Ground-state bootstrap of an anharmonic well in a magnetic field

A spinless particle of unit mass and charge moves in ℝ², with ħ = 1, in a uniform field B = 2 across the plane. H = ½(p − A)² + V, with A = ½B(−y, x) and
  V = 0.5(x² + y²) + 0.5(x²y − y³/3) + 0.5(x² + y²)².
Bound the ground energy E₀ on both sides.

Bounds, including those on V and trial energies, are rounded outwards (lower ones down, upper ones up). Widths and growth factors come from the printed numbers, and keep two significant digits.

Expanded,
  H = 0.5p_x² + 0.5p_y² − xp_y + yp_x + 0.5x⁴ + x²y² + 0.5y⁴ + 0.5x²y − (1/6)y³ + x² + y².
Means are averaged over the symmetry x → −x with complex conjugation. The equations of motion are
  i[H, x] = p_x + y
  i[H, y] = p_y − x
  i[H, p_x] = p_y − 2x³ − 2xy² − xy − 2x
  i[H, p_y] = −p_x − 2x²y − 2y³ − 0.5x² + 0.5y² − 2y
and stationarity gives
  O = x: ⟨p_x⟩ + ⟨y⟩ = 0
  O = p_y: −⟨p_x⟩ − 2⟨x²y⟩ − 2⟨y³⟩ − 0.5⟨x²⟩ + 0.5⟨y²⟩ − 2⟨y⟩ = 0
  O = xy: ⟨xp_y⟩ + ⟨yp_x⟩ − ⟨x²⟩ + ⟨y²⟩ = 0
  O = xp_x: ⟨p_x²⟩ + ⟨xp_y⟩ + ⟨yp_x⟩ − 2⟨x⁴⟩ − 2⟨x²y²⟩ − ⟨x²y⟩ − 2⟨x²⟩ = 0
  O = yp_y: ⟨p_y²⟩ − ⟨xp_y⟩ − ⟨yp_x⟩ − 2⟨x²y²⟩ − 2⟨y⁴⟩ − 0.5⟨x²y⟩ + 0.5⟨y³⟩ − 2⟨y²⟩ = 0
No operator lowers the ground energy, so ⟨O†[H, O]⟩ ≥ 0:
  O = x − iy: −⟨xp_y⟩ + ⟨yp_x⟩ + ⟨x²⟩ + ⟨y²⟩ + 1 ≥ 0
  O = p_x + ip_y: −⟨p_x²⟩ − ⟨p_y²⟩ + 2⟨x³p_y⟩ − 2⟨x²yp_x⟩ + 2⟨xy²p_y⟩ − 2⟨y³p_x⟩ − 0.5⟨x²p_x⟩ + ⟨xyp_y⟩ + 0.5⟨y²p_x⟩ + 2⟨xp_y⟩ − 2⟨yp_x⟩ + 4⟨x²⟩ + 4⟨y²⟩ + 2 ≥ 0
  O = p_x − ip_y: ⟨p_x²⟩ + ⟨p_y²⟩ − 2⟨x³p_y⟩ + 2⟨x²yp_x⟩ − 2⟨xy²p_y⟩ + 2⟨y³p_x⟩ + 0.5⟨x²p_x⟩ − ⟨xyp_y⟩ − 0.5⟨y²p_x⟩ − 2⟨xp_y⟩ + 2⟨yp_x⟩ + 4⟨x²⟩ + 4⟨y²⟩ + 2 ≥ 0
  O = p_x − ix: −⟨p_x²⟩ + ⟨xp_y⟩ − ⟨yp_x⟩ − 2⟨x⁴⟩ − 2⟨x²y²⟩ − ⟨x²y⟩ + ⟨x²⟩ + ⟨y²⟩ + 0.5⟨y⟩ + 1.5 ≥ 0
  O = p_y − iy: −⟨p_y²⟩ + ⟨xp_y⟩ − ⟨yp_x⟩ − 2⟨x²y²⟩ − 2⟨y⁴⟩ − 0.5⟨x²y⟩ + 0.5⟨y³⟩ + ⟨x²⟩ + ⟨y²⟩ − 0.5⟨y⟩ + 1.5 ≥ 0
Products of x and p are Weyl-ordered.

The lowest Landau level and V ≥ −0.001, which a sum of squares proves, give E₀ ≥ 0.999. With mixed moments, H equals 1.6 + v†Gv, where the positive pivots of G's Gaussian elimination show that it is a sum of squares:
  v = (ip_y, p_x, y², ixy, x², y, ix, 1), G = [0.5, 0.283, −0.047, 0, 0.047, 0.882, −0.5, 0; 0.283, 0.5, 0, −0.0943, 0, 0.5, −0.882, 0; −0.047, 0, 0.5, −0.0074, 0.479, −1/12, 0, −0.279; 0, −0.0943, −0.0074, 0.042, 0.0074, −0.0001, 0.167, 0; 0.047, 0, 0.479, 0.0074, 0.5, 0.083, 0, −0.279; 0.882, 0.5, −1/12, −0.0001, 0.083, 1.558, −0.882, 0.00015; −0.5, −0.882, 0, 0.167, 0, −0.882, 1.558, 0; 0, 0, −0.279, 0, −0.279, 0.00015, 0, 0.164], pivots ≈ 0.50, 0.34, 0.49, 0.016, 0.016, 0.0021, 0.0012, 0.0050
So E₀ ≥ 1.6.

By themselves, squares O†O with O above weight 2 add nothing, since their leading terms can't cancel. They count in the rows that impose both ⟨O†O⟩ ≥ 0 and ⟨O†[H, O]⟩ ≥ 0. The weights are 1 for x and y and 2 for each momentum. The table has the least and greatest ⟨H⟩ that the constraints allow, for all O up to a weight, from exactly checked semidefinite duals. The width between them is relative to E₀ − min V ≈ 1.74.

constraints | free moments | lower | upper | width | seconds
squares only | 16 | 1.60 | none | — | 0.01
both, weight 2 | 12 | 1.60 | 2.01 | 0.24 | 0.02
both, weight 3 | 26 | 1.74101 | 1.752 | 0.0063 | 0.06
both, weight 4 | 42 | 1.7417584 | 1.741786 | 1.6×10⁻⁵ | 0.3
both, weight 5 | 69 | 1.74176047 | 1.74176049 | 1.1×10⁻⁸ | 2

A trial state with 46 oscillator states a mode gives E₀ ≤ 1.74176048. With constraints left out at weight 3, each bound's distance from the opposite end of the best interval, [1.74176047, 1.74176048], grows by the factor in brackets:

restriction | lower | upper
momenta appear in no product | 1.7345 (×9.7) | 1.97 (×22)
no O above weight 2 mixes variables | 1.7343 (×9.9) | 1.769 (×2.7)
⟨O†[H, O]⟩ ≥ 0 only to weight 2, stationarity kept | 1.60 (×190) | 2.01 (×26)
⟨O†O⟩ only to weight 2 | 1.60 (×190) | 2.01 (×26)

With ⟨H⟩ at most the trial state's energy, the constraints bound other means, beside uncertified values.

mean of | certified at weight 3 | an optimum with squares only
L = xp_y − yp_x | [0.0007, 0.0029] | 0.0020
x² + y² | [0.5070, 0.5092] | 0.57
y | [−0.0018, 0.0020] | 0 within 10⁻⁴
x² − y² | [−0.0015, 0.0019] | 0 within 10⁻⁴
(x² + y²)² | [0.4900, 0.4947] | 0.32

The trial states (x + iy)ᵐ exp(−(x² + y²)/4v) have energies
  m = 0: 0.25/v + 2v + 4v² ≤ 1.750 at v = 0.25
  m = 1: 0.5/v − 1 + 4v + 12v² ≤ 2.729 at v = 0.23
At B = 0, weight 3 and a trial state put the ground energy in [1.4724, 1.4739], so the diamagnetic shift is in [0.26786, 0.26937]. In other fields, at weight 3:

B | E₀ | ⟨xp_y − yp_x⟩
1 | [1.542, 1.559] | [−0.0028, 0.0069]
3 | [2.0389, 2.0453] | [0.0005, 0.0065]
4 | [2.4055, 2.4090] | [0.0011, 0.0057]